Confining the equilibrium size of ¹Σ⁺ in two electrons on charges 3/2, 3/2 and 1/2 (line)

Two electrons move in the continuum around fixed point charges: X(1), X(2) and X(3) lie on a line in that order, with spacing R. In atomic units Ĥ = h₁ + h₂ + 1/r₁₂ + C/R, with h = −∇²/2 − (3/2)/r_X(1) − (3/2)/r_X(2) − (1/2)/r_X(3). Here C/R is the centres' exact repulsion, so C is (3/4)/1 + (9/4)/1 + (3/4)/2 = 3.375. The point group is C∞v, of whose rotations about the z axis only multiples of 45° are used to sort the states. E(R) is the lowest level in ¹Σ⁺ (totally symmetric). Where is its minimum, with the shape held fixed?

Bounds are rounded outwards (lower ones down, upper ones up), and each chord's constant term comes from its rounded slope. Gaps and the percentage come from the printed numbers, and the gaps are rounded up.

At each size, h is replaced by certified lower bounds on its levels, and 1/r₁₂ by the smaller (Q r₁₂ Q)⁻¹ on a set Q of orbital pairs. That is Bazley's lower bound on E, and it also gives a ρ below the next level. A normalized ψ of K correlated Gaussians gives the upper bound λ, with residual r = (Ĥ − λ)ψ. For a shift c that makes Ĥ + c positive, (Ĥ − E)(Ĥ − ρ)/(Ĥ + c) ≥ 0. This weighted form of Temple's inequality puts E within the gap μ(ρ + c)/(ρ − λ) of λ, for a certified μ ≥ ⟨r|(Ĥ + c)⁻¹|r⟩, rounded up far enough to cover the rounding of λ. An uncertified scan with a small basis locates the well and guides the choice of sizes. At R = 1.63, where ρ = −1.408 and c = 6.33:

K | λ | weighted gap
8 | −2.085 | 0.0482·4.922/0.677 ≤ 0.351
16 | −2.1046 | 0.0116·4.922/0.6966 ≤ 0.0820
32 | −2.1086 | 0.00227·4.922/0.7006 ≤ 0.0160
64 | −2.10946 | 0.000274·4.922/0.70146 ≤ 0.00193
128 | −2.109561 | 2.23×10⁻⁵·4.922/0.701561 ≤ 0.000157
256 | −2.1095684 | 2.10×10⁻⁶·4.922/0.7015684 ≤ 0.0000148

The well's lowest upper bound is U = −2.1095684, at R = 1.63. Other sizes, each with its own c, can do with fewer Gaussians where they lie well above that:

R | Bazley | ρ | K | λ | weighted gap | best lower bound L | seconds
0.7 | −1.4421 | 0.189 | 8 | −1.369 | 0.0431·7.368/1.558 ≤ 0.204 | −1.4421 | 6.0
1.22 | −2.1024 | −1.100 | 64 | −2.05732 | 0.000226·5.534/0.95732 ≤ 0.00131 | −2.05863 | 8.4
1.46 | −2.1411 | −1.312 | 128 | −2.103445 | 2.12×10⁻⁵·4.977/0.791445 ≤ 0.000134 | −2.103579 | 15
1.56 | −2.1436 | −1.373 | 256 | −2.1087029 | 2.09×10⁻⁶·5.064/0.7357029 ≤ 0.0000144 | −2.1087173 | 37
1.6 | −2.1429 | −1.393 | 256 | −2.1094303 | 2.06×10⁻⁶·4.898/0.7164303 ≤ 0.0000141 | −2.1094444 | 38
1.615 | −2.1434 | −1.402 | 256 | −2.1095398 | 1.96×10⁻⁶·4.909/0.7075398 ≤ 0.0000136 | −2.1095534 | 38
1.63 | −2.1418 | −1.408 | 256 | −2.1095684 | 2.10×10⁻⁶·4.922/0.7015684 ≤ 0.0000148 | −2.1095832 | 39
1.641 | −2.1425 | −1.415 | 256 | −2.1095411 | 1.90×10⁻⁶·4.929/0.6945411 ≤ 0.0000135 | −2.1095546 | 36
1.655 | −2.1420 | −1.421 | 256 | −2.1094501 | 2.32×10⁻⁶·4.94/0.6884501 ≤ 0.0000167 | −2.1094668 | 39
1.69 | −2.1402 | −1.436 | 256 | −2.1089722 | 2.01×10⁻⁶·4.767/0.6729722 ≤ 0.0000143 | −2.1089865 | 37
1.77 | −2.1361 | −1.469 | 128 | −2.106764 | 2.25×10⁻⁵·4.825/0.637764 ≤ 0.000171 | −2.106935 | 13
1.95 | −2.1243 | −1.528 | 128 | −2.098395 | 2.17×10⁻⁵·4.742/0.570395 ≤ 0.000181 | −2.098576 | 15
2.3 | −2.0986 | −1.601 | 64 | −2.08003 | 0.000250·4.732/0.47903 ≤ 0.00247 | −2.08250 | 9.6
2.6 | −2.0826 | −1.641 | 64 | −2.07048 | 0.000217·4.661/0.42948 ≤ 0.00236 | −2.07284 | 8.4
2.8 | −2.0777 | −1.659 | 128 | −2.068575 | 1.65×10⁻⁵·4.736/0.409575 ≤ 0.000191 | −2.068766 | 11
2.9 | −2.0766 | −1.665 | 64 | −2.06872 | 0.000176·4.772/0.40372 ≤ 0.00209 | −2.07081 | 9.4
3 | −2.0756 | −1.660 | 64 | −2.06964 | 0.000163·4.815/0.40964 ≤ 0.00192 | −2.07156 | 8.2
3.6 | −2.0867 | −1.671 | 32 | −2.08400 | 0.000733·4.992/0.41300 ≤ 0.00886 | −2.0867 | 5.6

Scaling lengths by R turns R²Ĥ into a kinetic energy plus R times a fixed potential, so R²E is concave and lies above its chords. Between sizes a and b, R²(E − U) is therefore at least its own chord less |U|(R − a)(b − R). Give each size with L > U the reach w = R√((L − U)/|U|), rounded down. By Cauchy–Schwarz, E stays above U between two sizes whose reaches add up to more than the step between them:

R | L − U | w | w + next w, against the step
0.7 | 0.6674684 | 0.393 | 0.582 > 0.52
1.22 | 0.0509384 | 0.189 | 0.2667 > 0.24
1.46 | 0.0059894 | 0.0777 | 0.109 > 0.1
1.56 | 0.0008511 | 0.0313 | 0.0435 > 0.04
1.6 | 0.0001240 | 0.0122 | 0.0165 > 0.015
1.615 | 0.0000150 | 0.0043 | —
1.63 | −0.0000148 | no reach | —
1.641 | 0.0000138 | 0.00419 | 0.01559 > 0.014
1.655 | 0.0001016 | 0.0114 | 0.0394 > 0.035
1.69 | 0.0005819 | 0.028 | 0.0905 > 0.08
1.77 | 0.0026334 | 0.0625 | 0.2025 > 0.18
1.95 | 0.0109924 | 0.14 | 0.4 > 0.35
2.3 | 0.0270684 | 0.26 | 0.603 > 0.3
2.6 | 0.0367284 | 0.343 | 0.732 > 0.2
2.8 | 0.0408024 | 0.389 | 0.782 > 0.1
2.9 | 0.0387584 | 0.393 | 0.795 > 0.1
3 | 0.0380084 | 0.402 | 0.776 > 0.6
3.6 | 0.0228684 | 0.374 | —

For small R, uniting the centres and dropping the electrons' repulsion (1s², charge 7/2) gives E ≥ −12.25 + 3.375/R, which is at least −1.00 up to R = 0.3. Its reach there is 0.217, and 0.61 > 0.4 joins it to R = 0.7. Over R ≤ 3.6, then, E is lowest between R = 1.615 and 1.641 (±0.80%), which proves a local minimum. The chords there, rounded down to R²E ≥ 5.5618184 − 6.8507792R and 5.6313640 − 6.8934452R, keep E above −2.109615 and −2.109595, so that minimum is in [−2.109615, −2.1095684]. E is at least −2.068766 at R = 2.8 and down to −2.08400 or less at 3.6, so a barrier separates the well from the latter size. Scaling a trial function of kinetic energy T from its own size a gives E(R) ≤ T(a/R)² + (λ − T)(a/R). That is weakest between R = 3 and 3.6, where T = 2.1066 and 2.1980, and keeps E below −2.055 all the way. So the barrier is between 0.0408024 and 0.054615 high. The minimum is at least 0.140385 above separated centres with one 1s electron on a charge 3/2 and one 1s electron on another charge 3/2 (−9/8 − 9/8 = −2.25). Bazley's bounds alone first exceed U at R = 1.22 and 2.3, going outwards.